Zero-point energy of HSeCl with the exact kinetic energy

In HSeCl, let ρ₁ and ρ₂ be the vectors from the central Se to H and Cl, in units of 1.474 and 2.191 Å, and θ the angle between them. Put uᵢ = 1/|ρᵢ|, zᵢ = 1 − uᵢ and d = cos θ + 0.081. With the commonest isotopes and the centre of mass removed, in cm⁻¹,

H = −7.699∇₁² − 0.1004∇₂² − (0.3116∇₁ + 0.2096∇₂)² + V₁ + V₂ + (7.699u₁² + 0.1004u₂²)(2520d² + 90d³) + W,
V₁ = 183000z₁² − 59000z₁³ + 40000z₁⁶,
V₂ = 290000z₂² − 561000z₂³ + 70000000z₂⁶,
W = 3800z₁z₂ + 5100z₁u₁d − 19000z₂u₁d.

The potential was fitted to B3LYP/def2-TZVPP gradients near equilibrium, except for the sixth powers, which were added to keep each Vᵢ above most of its quadratic term. The rounded numbers define H. Bound the lowest of its levels E₀ ≤ E₁ ≤ … with zero angular momentum. All claims are about this model, not about experiment.

Bounds, including any figure marked "at least", are rounded outwards (lower ones down, upper ones up), and the coefficients of inequalities in the safe direction. Gaps and percentages come from the printed bounds.

Three steps lead to a solvable operator below H. The term with the sum of gradients is the central Se atom's kinetic energy, which is nonnegative and is dropped. By Sturm's theorem V₁ ≥ 151000z₁² and V₂ ≥ 236000z₂². And completing squares, 3800z₁z₂ ≥ −574z₁² − 6290z₂², 5100z₁u₁d ≥ −4030z₁² − 210·7.699u₁²d² and −19000z₂u₁d ≥ −55900z₂² − 210·7.699u₁²d²; the bend on the other bond is lowered by the same 420d², to match.

At zero angular momentum ψ depends only on the lengths ρᵢ and on c = cos θ, and on ρ₁ρ₂ψ each −∇ᵢ² acts as −∂²/∂ρᵢ² + uᵢ²L², with L² = −∂_c(1 − c²)∂_c. What is left therefore separates, since both bonds see the same angular operator L² + 2100d² + 90d³. Its lowest levels λ are at least 44.91 and 135.2, as found in Legendre polynomials with the potential among high degrees replaced by its minimum.

Each bond is then a Kratzer problem k(−∂²/∂ρ² + λu²) + Dz², with levels D(1 − g/n²) for g = D/k and n = v + ½ + √(g + λ + ¼), v = 0, 1, …. For Se–H, k = 7.699 and D = 151000 − 574 − 4030 = 146396, so g ≈ 19014.9 and the lowest has n − √g ≈ 0.663651 and an energy of at least 1399.02. For Se–Cl, k = 0.1004 and D = 236000 − 6290 − 55900 = 173810, so g ≈ 1731180 and the lowest has n − √g ≈ 0.517161 and an energy of at least 136.55. Adding the two bonds' energies at the same λ, for quanta (v₁, v₂, angular), gives E₀ ≥ 1535.57 from (0, 0, 0), E₁ ≥ 1799.16 from (0, 1, 0), E₂ ≥ 2062.15 from (0, 2, 0) and E₃ ≥ 2225.79 from (0, 0, 1) (200 ms).

That bound on E₀ is 237.0 under the best upper bound below, or 13% of E₀. In the best trial state below (uncertified), the central atom's kinetic energy accounts for 40.5 of it, the lowered stretching curves for 120.7 and the cross terms for 66.4; the other 9.4 is gained by relaxing the state.

Temple's inequality needs a bound on E₁ above E₀ ≈ 1772.6, and 1799.16 leaves a margin of only 27. Call the separable operator H₀. The levels of H₀ + t(H − H₀) rise with t, so a lower bound at one t holds at all larger t, and for H. If at some t a level's Ritz value is under the known bound on the next, Lehmann's method bounds that level and all lower ones from below. Starting from the separable state (0, 2, 0), with 520 functions (28 s):

t | known | Ritz value of the level beneath, at this t | new bounds
0.64 | E₂ ≥ 2062.15 | 2042.7 | E₁ ≥ 2042.6

Now take ρ₁^153.6 exp(−153ρ₁) ρ₂^1418.5 exp(−1417ρ₂) (1 − cos θ)^27(1 + cos θ)^23 times a polynomial in ρ₁, ρ₂ and cos θ. All integrals are rational multiples of its norm (3.9 s). The Ritz energy ε is an upper bound, and with E₁ ≥ 2042.6 and the variance σ², Temple's lower bound is ε − σ²/(2042.6 − ε), provided that the denominator is positive.

degree | functions | ε | σ² | Temple's bound | gap/E₀
0 | 1 | 1776 | 4855 | 1757 | 1.1%
2 | 10 | 1772.9 | 1120 | 1768.7 | 0.24%
4 | 35 | 1772.602 | 26.23 | 1772.504 | 0.0055%
6 | 84 | 1772.5952 | 1.964 | 1772.5878 | 0.00042%
8 | 165 | 1772.59478 | 0.1946 | 1772.59405 | 4.1×10⁻⁵%
10 | 286 | 1772.59475 | 0.02401 | 1772.59465 | 5.6×10⁻⁶%

So 1772.59465 ≤ E₀ ≤ 1772.59475 for HSeCl. The harmonic frequencies of this H are 2389.5, 785.6 and 405.9, and half their sum, 1790.5, is too high by at least 17. The best state has ⟨z₁⟩ = 0.0101, ⟨z₂⟩ = 0.00164 and ⟨d⟩ = −0.0016, uncertified.

Gaps and ratios use the printed bounds unless stated. Intermediate decimals and uncertified values are each rounded from full precision, but the half sum and the gain from relaxing use the printed ones. The final lower bound is the row of degree 10.